Weighted clusters for the spin-1/2 Heisenberg model in a field on the stacked honeycomb lattice, J = (1, 1), h = 1.5

Spins 1/2 sit on the infinite stacked honeycomb lattice (identical layers directly above each other). Its 3D cell has two sites (A1, A2), and A2(−1,0,0) is A2 shifted by (−1,0,0) cells. Each cell's five bonds form two symmetry classes:
class 1, J₁ = 1: A1–A2, A1–A2(−1,0,0), A1–A2(0,−1,0) (in a layer, making sheets)
class 2, J₂ = 1: A1–A1(0,0,1), A2–A2(0,0,1) (between layers, making chains)
H = Σ J Sᵢ·Sⱼ − h Σ Sᶻᵢ counts each bond once, with h = 1.5 and ħ = 1. Bound the ground-state energy per site, e.

Bounds are rounded outwards (lower ones down, upper ones up), and a tiny safety margin can shift even round values. Unless stated otherwise, gaps and percentages come from the printed numbers.

Let c₁, c₂ be the means of ⟨S·S⟩ over each class and m that of ⟨Sᶻ⟩ over the sites. Then e = 1.5 c₁ + c₂ − 1.5 m. Let each bond take the field 0.3 |J| from each end. One bond splits by its total Sᶻ, with levels −0.75, 0.25, −0.05, 0.55. Term by term, e ≥ −(5/2) × 0.75 = −1.8750.

Any state bounds e from above. These repeat a unit along the given cell vectors, perhaps with commuting or disjoint gates on top, so that interval arithmetic can evaluate them on the infinite lattice.
optimized unit | repeated by | e ≤
four unentangled spins | (1,0,0) (0,1,0) (0,0,2) | −0.7375 + 10⁻⁶
four spins with 10 commuting gates exp(−iθSᶻSᶻ), one a bond, in local axes | (1,0,0) (0,1,0) (0,0,2) | −0.8502
one 16-site cluster | (1,0,2) (1,0,−2) (1,−2,0) | −0.8136
one 16-site cluster joined by four 4-site gates | (2,−2,0) (1,1,0) (0,0,2) | −0.8576

For Anderson's cluster bound, spread one cell's total couplings, 3 for c₁, 2 for c₂ and −3 for m, over the matching terms in a cluster, to make an operator W. Averaged over its symmetry copies, ⟨W⟩ = 2e in the ground state, so e ≥ λ/2 for its lowest eigenvalue λ. The weights can be tuned, and other terms added with weights that cancel over equivalent places, since neither changes that average. These are six of 42 clusters tried with tuned weights, each the best trade-off of bound and simplicity in its size range, except V, picked as a weaker contrast:
I, A1 with four of its five neighbours: A1, A2(−1,0,0), A2(0,−1,0), A1(0,0,1), A1(0,0,−1)
II, A1 with its five neighbours: A1, A1(0,0,1), A1(0,0,−1), A2, A2(−1,0,0), A2(0,−1,0)
III, a class-2 bond with seven of its eight neighbours: A1, A1(0,0,1), A2, A2(0,0,1), A2(−1,0,0), A2(0,−1,0), A2(−1,0,1), A2(0,−1,1), A1(0,0,−1)
IV, a square with eight of its twelve neighbours: A1, A2, A2(0,0,1), A1(0,0,1), A1(0,0,−1), A2(0,0,−1), A1(1,0,0), A1(0,1,0), A1(1,0,1), A1(0,1,1), A2(−1,0,0), A2(0,−1,0)
V, a class-2 bond with its eight neighbours and two further sites: A1, A1(0,0,1), A1(0,0,−1), A1(0,0,2), A1(0,0,−2), A1(0,0,3), A2, A2(−1,0,0), A2(0,−1,0), A2(0,0,1), A2(−1,0,1), A2(0,−1,1)
VI, A1 with its five neighbours and eight further sites: A1, A1(0,0,1), A1(0,0,−1), A1(0,0,2), A1(0,0,−2), A2, A2(−1,0,0), A2(0,−1,0), A2(0,0,1), A2(0,0,−1), A2(−1,0,1), A2(−1,0,−1), A2(0,−1,1), A2(0,−1,−1)

The table has certified lower bounds on e, with the number of free weights in brackets. The gap is from a row's best bound to the best trial state's energy, relative to that energy's magnitude, 0.8576.
cluster | sites | bonds by class | equal weights | tuned weights | added pair terms | added three-site terms | gap | seconds
I | 5 | 2+2 | −1.4030 | −1.0392 (2) | none free | none free | 21% | 0.3
II | 6 | 3+2 | −1.3751 | −0.9670 (2) | none free | none free | 13% | 0.7
III | 9 | 6+5 | −1.0782 | −0.9575 (7) | −0.9435 (19) | −0.9317 (63) | 8.6% | 3
IV | 12 | 9+6 | −1.0822 | −0.9409 (17) | −0.9154 (77) | not run | 6.7% | 17
V | 12 | 6+8 | −1.0717 | −0.9455 (6) | −0.9317 (20) | −0.9212 (74) | 7.4% | 15
VI | 14 | 9+10 | −1.1102 | −0.9326 (7) | −0.9135 (25) | not run | 6.5% | 16
On VI, tuned weights close 70% of the gap from −1.1102 and added pair terms 7.6%.

Number the sites of VI from 1 to 14. Each row's terms share its weight evenly.
for | terms | equal weight | mean in a ground state of that W | tuned weight
c₁ | 1–6, 1–7, 1–8 | 1 | −0.366 | 1.49
c₁ | 2–9, 2–11, 2–13, 3–10, 3–12, 3–14 | 2 | −0.377 | 1.51
c₂ | 1–2, 1–3 | 0.4 | −0.230 | 1.37
c₂ | 2–4, 3–5 | 0.4 | −0.280 | 0.39
c₂ | 6–9, 6–10, 7–11, 7–12, 8–13, 8–14 | 1.2 | −0.390 | 0.24
m | 1 | −3/14 | 0.270 | −0.96
m | 2, 3 | −3/7 | −0.275 | −1.02
m | 4, 5 | −3/7 | 0.473 | −0.08
m | 6, 7, 8 | −9/14 | −0.265 | −0.49
m | 9, 10, 11, 12, 13, 14 | −9/7 | 0.355 | −0.45
Equal weights let m be −0.275 on site 2 but 0.473 on the equivalent site 4. Tuning gives these two terms the weights −0.51 and −0.040, and both means become 0.112 in a mixture of the tuned W's lowest states. For total Sᶻ = −1, 0, 1, 2, 3, W's lowest levels are −1.8289, −1.8525, −1.8655, −1.8648, −1.8388, and no other sector goes below the least of them. With these rounded weights, interval Cholesky factorization proves W ≥ −1.8655, so e ≥ −0.9328. The table's −0.9326 comes from a separate certificate, with the weights tuned to seven decimals.

That optimum still tells apart operators that the lattice makes equivalent. Added terms equalize the sets (a), (b) and (c) in turn, each the best of up to four tried, using five of the 18 further free weights.
set | added terms | mean just before its turn | weight
(a) | SˣSˣ + SʸSʸ on 1–4, 1–5 | 0.179 | −0.26
(a) | SˣSˣ + SʸSʸ on 2–3 | 0.157 | −0.06
(a) | SˣSˣ + SʸSʸ on 9–10, 11–12, 13–14 | 0.222 | 0.32
(b) | SˣSˣ + SʸSʸ on 2–10, 2–12, 2–14, 3–9, 3–11, 3–13 | −0.169 | 0.37
(b) | SˣSˣ + SʸSʸ on 4–6, 4–7, 4–8, 5–6, 5–7, 5–8 | −0.219 | −0.37
(c) | SˣSˣ + SʸSʸ on 1–2, 1–3 | −0.233 | 0.64
(c) | SˣSˣ + SʸSʸ on 2–4, 3–5 | −0.244 | −0.26
(c) | SˣSˣ + SʸSʸ on 6–9, 6–10, 7–11, 7–12, 8–13, 8–14 | −0.242 | −0.38
The ten earlier weights are now 1.25, 1.75, 0.94, 0.66, 0.4, −0.82, −1.13, −0.11, −0.41, −0.53. With this rounding, W ≥ −1.8375, so e ≥ −0.9188, a gain of 0.014. With unrounded weights, the three steps bring 42.3%, 45.5% and 12.2% of the gain. The table's −0.9135 comes from a separate certificate, with all 25 free weights tuned to seven decimals.

The best lower bound is the table's entry for VI with added pair terms, whose certificate isn't printed. So −0.9135 ≤ e ≤ −0.8576, which is 0.1201 to 0.1760 below the unentangled state's −0.7375. Diagonalizing 16 sites with periods (1,0,2) (1,0,−2) (1,−2,0) gives an uncertified −0.8988.
uncertified mean | optimum of cluster VI | best trial state | difference × coefficient in e
c₁ | −0.3106 | −0.2668 | 0.0657
c₂ | −0.2830 | −0.2776 | 0.0054
m | 0.1097 | 0.1198 | −0.0152
The last column adds up to 0.0559, which is cluster VI's gap.

Retuning cluster IV, without added terms, at other values of h gives these bounds, beside its uncertified means:
h | e ≥ | c₁ | c₂ | m
0 | −0.8638 | −0.34 | −0.35 | 0.00
0.5 | −0.8719 | −0.34 | −0.35 | 0.03
1 | −0.8976 | −0.33 | −0.34 | 0.07
2 | −1.0062 | −0.27 | −0.28 | 0.16
2.5 | −1.0910 | −0.25 | −0.25 | 0.19
3.5 | −1.3287 | −0.13 | −0.14 | 0.28
Used as a trial state at another h, the original ground state has energy e + (−m)(h − 1.5), which can't be below that row's bound. Since e ≤ −0.8576, h = 2.5 gives m ≤ (−1.0910 + 0.8576)/(−1) ≤ 0.234 and h = 0 gives m ≥ (−0.8638 + 0.8576)/1.5 ≥ −0.005.